Weighted clusters for the spin-1 bilinear-biquadratic model on the hyperoctagon lattice, b = −2

Spins 1 sit on the infinite hyperoctagon lattice (the cubic three-coordinated net (10,3)-a). Its 3D cell has four sites (A1 to A4), and A3(0,1,0) is A3 shifted by (0,1,0) cells. Each cell's six bonds are equivalent, with J = 1: A1–A2, A1–A3(0,1,0), A1–A4(0,0,−1), A2–A3, A2–A4, A3–A4(1,0,0).
H = Σ J [Sᵢ·Sⱼ + b (Sᵢ·Sⱼ)²] counts each bond once, with b = −2 and ħ = 1. Bound the ground-state energy per site, e.

Bounds are rounded outwards (lower ones down, upper ones up). Unless stated otherwise, gaps and percentages come from the printed numbers.

Let c be the mean of ⟨S·S⟩ over the bonds and q that of ⟨(S·S)²⟩ over the bonds. Then e = 1.5 c − 3q. One bond has S·S = −2, −1, 1 at total spin 0, 1, 2, with levels −10, −3, −1. Term by term, e ≥ −(3/2) × 10 = −15.0000.

Any state bounds e from above. These repeat a unit along the given cell vectors, perhaps with commuting or disjoint gates on top, so that interval arithmetic can evaluate them on the infinite lattice.
optimized unit | repeated by | e ≤
eight unentangled spins | (1,1,0) (1,0,1) (0,1,1) | −7.5 + 10⁻⁶
one 10-site and one 6-site cluster | (2,2,0) (1,0,1) (0,1,1) | −8.4489
one 10-site and one 6-site cluster joined by two 3-site and five 2-site gates | (2,2,0) (1,0,1) (0,1,1) | −8.8179

For Anderson's cluster bound, spread one cell's total couplings, 6 for c and −12 for q, over the matching terms in a cluster, to make an operator W. Averaged over its symmetry copies, ⟨W⟩ = 4e in the ground state, so e ≥ λ/4 for its lowest eigenvalue λ. The weights can be tuned, and other terms added with weights that cancel over equivalent places, since neither changes that average. These are six of 16 clusters tried with tuned weights, each the best trade-off of bound and simplicity in its size range, except V, picked as a weaker contrast:
I, A1 with its three neighbours: A1, A2, A3(0,1,0), A4(0,0,−1)
II, A1 with two of its three neighbours and two further sites: A1, A3(0,1,0), A4(0,0,−1), A2(0,1,0), A2(0,0,−1)
III, A1 with two of its three neighbours and four further sites: A1, A3(0,1,0), A4(0,0,−1), A2(0,1,0), A2(0,0,−1), A3(−1,0,−1), A4(1,1,0)
IV, A1 with its three neighbours and four further sites: A1, A2, A3(0,1,0), A4(0,0,−1), A2(0,1,0), A2(0,0,−1), A3(−1,0,−1), A4(1,1,0)
V, a bond with its four neighbours and two further sites: A1, A2, A3, A4, A3(0,1,0), A4(0,0,−1), A3(−1,0,−1), A4(1,1,0)
VI, A1 with its three neighbours and six further sites: A1, A2, A3(0,1,0), A4(0,0,−1), A3, A4, A2(0,1,0), A2(0,0,−1), A3(−1,0,−1), A4(1,1,0)

The table has certified lower bounds on e, with the number of free weights in brackets. The gap is from a row's best bound to the best trial state's energy, relative to 4.8179, that state's depth below the infinite-temperature energy −4.
cluster | sites | bonds | equal weights | tuned weights | added pair terms | added four-site terms | gap | seconds
I | 4 | 3 | −9.7232 | none free | none free | none free | 19% | <0.1
II | 5 | 4 | −10.7216 | −10.4740 (2) | −10.4740 (4) | none free | 34% | 0.1
III | 7 | 6 | −9.6165 | −9.5484 (4) | −9.2832 (10) | −9.2831 (12) | 9.7% | 0.4
IV | 8 | 7 | −9.8683 | −9.4252 (6) | −9.1880 (18) | −9.1788 (46) | 7.5% | 2
V | 8 | 7 | −10.1279 | −9.4947 (6) | −9.3502 (18) | −9.3399 (46) | 11% | 7
VI | 10 | 9 | −9.5495 | −9.2759 (2) | −9.1642 (6) | not run | 7.2% | 22
On VI, tuned weights close 37% of the gap from −9.5495 and added pair terms 15%. The 4 sites of I beat the 5 of II by 0.7508.

Number the sites of VI from 1 to 10. Each row's terms share its weight evenly.
for | terms | equal weight | mean in a ground state of that W | tuned weight
c | 1–2, 1–3, 1–4 | 2 | −0.912 | 5.3
c | 2–5, 2–6, 3–7, 3–10, 4–8, 4–9 | 4 | −1.310 | 0.7
q | 1–2, 1–3, 1–4 | −4 | 2.217 | −6.1
q | 2–5, 2–6, 3–7, 3–10, 4–8, 4–9 | −8 | 2.784 | −5.9
Equal weights let q be 2.217 on 1–2 but 2.784 on the equivalent 2–5. Tuning gives these two terms the weights −2.0 and −0.98, and both means become 2.520 in a mixture of the tuned W's lowest states. For total Sᶻ = 2, 3, 4, 5, 6, W's lowest levels are −37.1035, −37.1035, −37.1035, −33.5027, −31.9151, and no other sector goes below the least of them. With these rounded weights, interval Cholesky factorization proves W ≥ −37.1036, so e ≥ −9.2759.

That optimum still tells apart operators that the lattice makes equivalent. Added terms equalize the sets (a) and (b) in turn.
set | added terms | mean just before its turn | weight
(a) | S·S on 1–5, 1–6, 1–7, 1–8, 1–9, 1–10 | 0.681 | −2.4
(a) | S·S on 2–3, 2–4, 3–4 | 0.679 | −0.5
(a) | S·S on 5–6, 7–10, 8–9 | 0.877 | 2.9
(b) | (S·S)² on 1–5, 1–6, 1–7, 1–8, 1–9, 1–10 | 1.180 | −2.3
(b) | (S·S)² on 2–3, 2–4, 3–4 | 1.181 | 1.2
(b) | (S·S)² on 5–6, 7–10, 8–9 | 1.347 | 1.1
The four earlier weights are now 2.6, 3.4, −7.1, −4.9. With this rounding, W ≥ −36.6659, so e ≥ −9.1665, a gain of 0.1094. With unrounded weights, the two steps bring 76% and 24% of the gain. The table's −9.1642 comes from a separate certificate, with the weights tuned to seven decimals.

The best lower bound is the table's entry for VI with added pair terms, whose certificate isn't printed. So −9.1642 ≤ e ≤ −8.8179, which is 1.3179 to 1.6642 below the unentangled state's −7.5. Diagonalizing 8 sites with periods (1,1,0) (1,0,1) (0,1,1) gives an uncertified −9.4534, which the lower bound rules out for the infinite lattice.
uncertified mean | optimum of cluster VI | best trial state | difference × coefficient in e
c | −1.1306 | −1.0982 | 0.0486
q | 2.4894 | 2.3902 | 0.2976
The last column adds up to 0.3462, which differs from cluster VI's gap of 0.3463 owing to rounding.

Retuning cluster IV, without added terms, at other values of b gives these bounds, beside its uncertified means:
b | e ≥ | c | q
−3.5 | −15.2219 | −1.10 | 2.59
−3 | −13.2844 | −1.11 | 2.58
−2.5 | −11.3514 | −1.13 | 2.57
−1.5 | −7.5098 | −1.19 | 2.54
−1 | −5.6120 | −1.23 | 2.51
0 | −1.9395 | −1.29 | 2.34
Used as a trial state at another b, the original ground state has energy e + (1.5 q)(b + 2), which can't be below that row's bound. Since e ≤ −8.8179, b = 0 gives q ≥ (−1.9395 + 8.8179)/3 ≥ 2.292 and b = −3.5 gives q ≤ (−15.2219 + 8.8179)/(−2.25) ≤ 2.847.